Glauber dynamics of a lattice gas on the stack of honeycomb layers

Every site of the stack of honeycomb layers (each site has 3 in-plane bonds and 2 interlayer bonds) has a particle (●) or none (○). A configuration's weight has a factor 1/4 per in-plane bond with both ends occupied, 1/2 per interlayer bond with both ends occupied and 3 per particle. At rate 1 each site is redrawn given the rest. Bound the generator's least nonzero decay rate Δ, for all large periodic systems whose sides are multiples of 6 cells.

All bounds and ranges are rounded outwards (lower limits down, upper ones up).

Dobrushin's bound. A one-site difference between two coupled copies heals at rate 1. It spreads to a neighbour no faster than its influence, the total variation by which it changes that neighbour's law. So Δ ≥ 1 − Σ influence. Throughout, outside neighbours are treated as independent, even if shared or adjacent, which only adds cases. A site's law, as one neighbour (the partner) changes, with one row for each value of its odds:
other neighbours | odds ●:○ without the partner | P(●) if the partner is ●, ○ | influence
in-plane bond:
in-plane ●●, interlayer ●● | 3:64 | 3/259, 3/67 | 576/17353
in-plane ●●, interlayer ●○ | 3:32 | 3/131, 3/35 | 288/4585
in-plane ●●, interlayer ○○ | 3:16 | 3/67, 3/19 | 144/1273
in-plane ●○, interlayer ●○ | 3:8 | 3/35, 3/11 | 72/385
in-plane ●○, interlayer ○○ | 3:4 | 3/19, 3/7 | 36/133
in-plane ○○, interlayer ●○ | 3:2 | 3/11, 3/5 | 18/55
in-plane ○○, interlayer ○○ | 3:1 | 3/7, 3/4 | 9/28
interlayer bond:
in-plane ●●●, interlayer ● | 3:128 | 3/259, 3/131 | 384/33929
in-plane ●●●, interlayer ○ | 3:64 | 3/131, 3/67 | 192/8777
in-plane ●●○, interlayer ● | 3:32 | 3/67, 3/35 | 96/2345
in-plane ●●○, interlayer ○ | 3:16 | 3/35, 3/19 | 48/665
in-plane ●○○, interlayer ● | 3:8 | 3/19, 3/11 | 24/209
in-plane ●○○, interlayer ○ | 3:4 | 3/11, 3/7 | 12/77
in-plane ○○○, interlayer ● | 3:2 | 3/7, 3/5 | 6/35
in-plane ○○○, interlayer ○ | 3:1 | 3/5, 3/4 | 3/20
Here 1 − (3·18/55 + 2·6/35) is −25/77, so it fails.

Pairs. Minus the generator is a sum H of projectors hₓ = 1 − (conditional average over site x), which commute unless adjacent, so H² ≥ H + Σ{h,h′} over bonds. Also {h,h′} ≥ −c(h + h′), with c the two sites' maximal correlation given the rest. The largest distinct values:
bond | their odds without each other | joint weights | c²
in-plane | 3:2, 3:2 | [[9,24], [24,16]] | 432²/(33·40·33·40) = 324/3025
interlayer | 3:2, 3:2 | [[9,12], [12,8]] | 72²/(21·20·21·20) = 36/1225
So the largest c on each bond equals the largest influence, and this gains nothing on Dobrushin.

Clusters. A semidefinite program shares the products in H² among the bonds and the connected sets of k sites, so that each set's Σb{h,h′} + Σah is ≥ 0 for every boundary. Then Δ ≥ 1 − Σa, summed over the sets that contain a site.
k | shapes | boundary cases | Δ ≥ (each a constant) | Δ ≥ (each a depends on the neighbours) | unknowns in the latter | seconds
2 | 2 | 64 | fails (≈ −0.32) | fails (≈ −0.066) | 30 | 0.09
3 | 3 | 684 | fails (≈ −0.26) | fails (≈ −0.029) | 148 | 2

Upper bound. Δ ≤ ⟨H²⟩/⟨H⟩ for any test function. Take Σεₓuₓ, with u = 1, 0 on ●, ○ and ε alternating in sign. With dₓ = hₓuₓ, the ratio is 1 + 2Σ_bonds Re(ε*ε′)⟨dd′⟩/Σ_sites |ε|²⟨d²⟩. Each average lies between its extremes over all boundary conditions of a surrounding patch:
patch | ⟨d²⟩ | ⟨dd′⟩ in-plane | ⟨dd′⟩ interlayer | Δ ≤
10 sites (0.05 s) | 0.07 to 0.221 | 0.0156 to 0.0684 | 0.0071 to 0.0354 | 0.724
14 sites (0.09 s) | 0.073 to 0.214 | 0.016 to 0.0667 | 0.0073 to 0.0335 | 0.708
20 sites (2 s) | 0.075 to 0.203 | 0.0167 to 0.0638 | 0.0077 to 0.0314 | 0.678
Per cell, the last is 1 + (−6·0.0167 − 4·0.0077)/(2·0.203). So Δ ≤ 0.678, and none of these lower bounds is positive.